Seven quantum particles joined as a network of 8 bonds: bounds from springs

Seven distinguishable particles of mass 1, except that number 5 has mass 10, move in the three-dimensional continuum at zero total momentum. They are bonded along 15, 23, 26, 34, 35, 47, 56, 67, and H = Σpᵢ²/2mᵢ + Σ_bonds v(r), with ħ = 1. Bound the ground-state energy E for v = −1/r and v = r.

Bounds are rounded outwards (lower ones down, upper ones up), and the constants in their formulas in the safe direction. Percentages come from the printed numbers.

If the kinetic energy is at least Σap², with each p conjugate to its bond, then E is at least the sum of the lowest levels e(a) of ap² + v. The naive split divides each particle's 1/2m equally among its bonds. Any springs kr²/2 on the bonds give a split that wastes nothing: if their ground state has ⟨r²⟩ = (3/2)D on a bond, then a = kD²/2 and p = Σₗ⟨rₗ·r⟩pₗ/⟨r²⟩ (optimized Hall–Post). In the tables D, a and e are rounded down in turn, and sums count each bond of a row. For k = 1 the normal modes' z = ω² solve (z − 2)(z − 4)(10z⁴ − 73z³ + 158z² − 128z + 32) = 0, and are 0.4559, 1.119, 1.477, 2, 4, 4.248, so Σω = ΣD ≈ 8.424.
bonds | naive a | D | a
15 | 1/2 + 1/60 = 31/60 | 1.04610 | 0.54716
23, 26 | 1/4 + 1/6 = 5/12 | 1.13894 | 0.64859
34, 67 | 1/6 + 1/4 = 5/12 | 1.16342 | 0.67677
35, 56 | 1/6 + 1/60 = 11/60 | 0.78281 | 0.30639
47 | 1/4 + 1/4 = 1/2 | 1.20710 | 0.72854

For v = −1/r, scaling gives e(a) = −0.25/a. The best springs obey k ∝ 1/D^(3/2), solved by iteration (0.06 s) and rounded.
bond | naive e | e at k = 1 | tuned k | D | a | e
15 | −0.4839 | −0.4570 | 0.42 | 1.6121 | 0.5457 | −0.4582
23 (×2) | −0.6000 | −0.3855 | 0.37 | 1.7541 | 0.5692 | −0.4393
34 (×2) | −0.6000 | −0.3695 | 0.3 | 2.0208 | 0.6125 | −0.4082
35 (×2) | −1.3637 | −0.8160 | 1 | 0.9036 | 0.4082 | −0.6125
47 | −0.5000 | −0.3432 | 0.24 | 2.3334 | 0.6533 | −0.3827
Summing over bonds gives E ≥ −6.1113 (naive), −3.9422 (k = 1) and −3.7609 (tuned k). Parabolas α + 0.161 kr²/2 that touch v lie above it, so envelope theory gives Σα + (3/2)Σω ≤ −5.0144 + 8.3327 × √0.161, and E ≤ −1.6709. A Gaussian with variances sD has ⟨H⟩ ≤ 2.0832/s − 5.1567/√s, so E ≤ −3.1911 at s = 0.653. Write it as exp(−ρ²/4s). Any function of this hyperradius ρ sees at most −0.46294∇² − 20.951/ρ in 18 dimensions, the operator that reproduces those terms, so E ≤ −3.2808.
Thus −3.7609 ≤ E ≤ −3.2808. Relative to the best upper bound, the three splits fall short by 86%, 20% and 15%, and the envelope misses by 49%. Tuning the springs closes 27% of the gap left at k = 1.

For v = r, scaling gives e(a) ≥ 2.3381 a^(1/3). The best springs obey k ∝ 1/√D, solved by iteration (0.06 s) and rounded.
bond | naive e | e at k = 1 | tuned k | D | a | e
15 | 1.876 | 1.9123 | 0.84 | 1.14112 | 0.54690 | 1.9120
23 (×2) | 1.746 | 2.0238 | 0.8 | 1.25704 | 0.63205 | 2.0065
34 (×2) | 1.746 | 2.0527 | 0.79 | 1.29729 | 0.66476 | 2.0405
35 (×2) | 1.328 | 1.5762 | 1 | 0.81036 | 0.32834 | 1.6130
47 | 1.855 | 2.1038 | 0.77 | 1.36622 | 0.71862 | 2.0942
Summing over bonds gives E ≥ 13.371 (naive), 15.3215 (k = 1) and 15.3262 (tuned k). Parabolas α + 0.88 kr²/2 that touch v lie above it, so envelope theory gives Σα + (3/2)Σω ≤ 5.410 + 11.539 × √0.88, and E ≤ 16.235. A Gaussian with variances sD has ⟨H⟩ ≤ 2.88461/s + 13.6564 √s, so E ≤ 15.371 at s = 0.563. Functions of its hyperradius see at most −0.641025∇² + 3.26384 ρ in 18 dimensions, so E ≤ 15.361.
Thus 15.3262 ≤ E ≤ 15.361. Relative to the best upper bound, the three splits fall short by 13%, 0.26% and 0.23%, and the envelope misses by 5.7%. Tuning the springs closes 12% of the gap left at k = 1.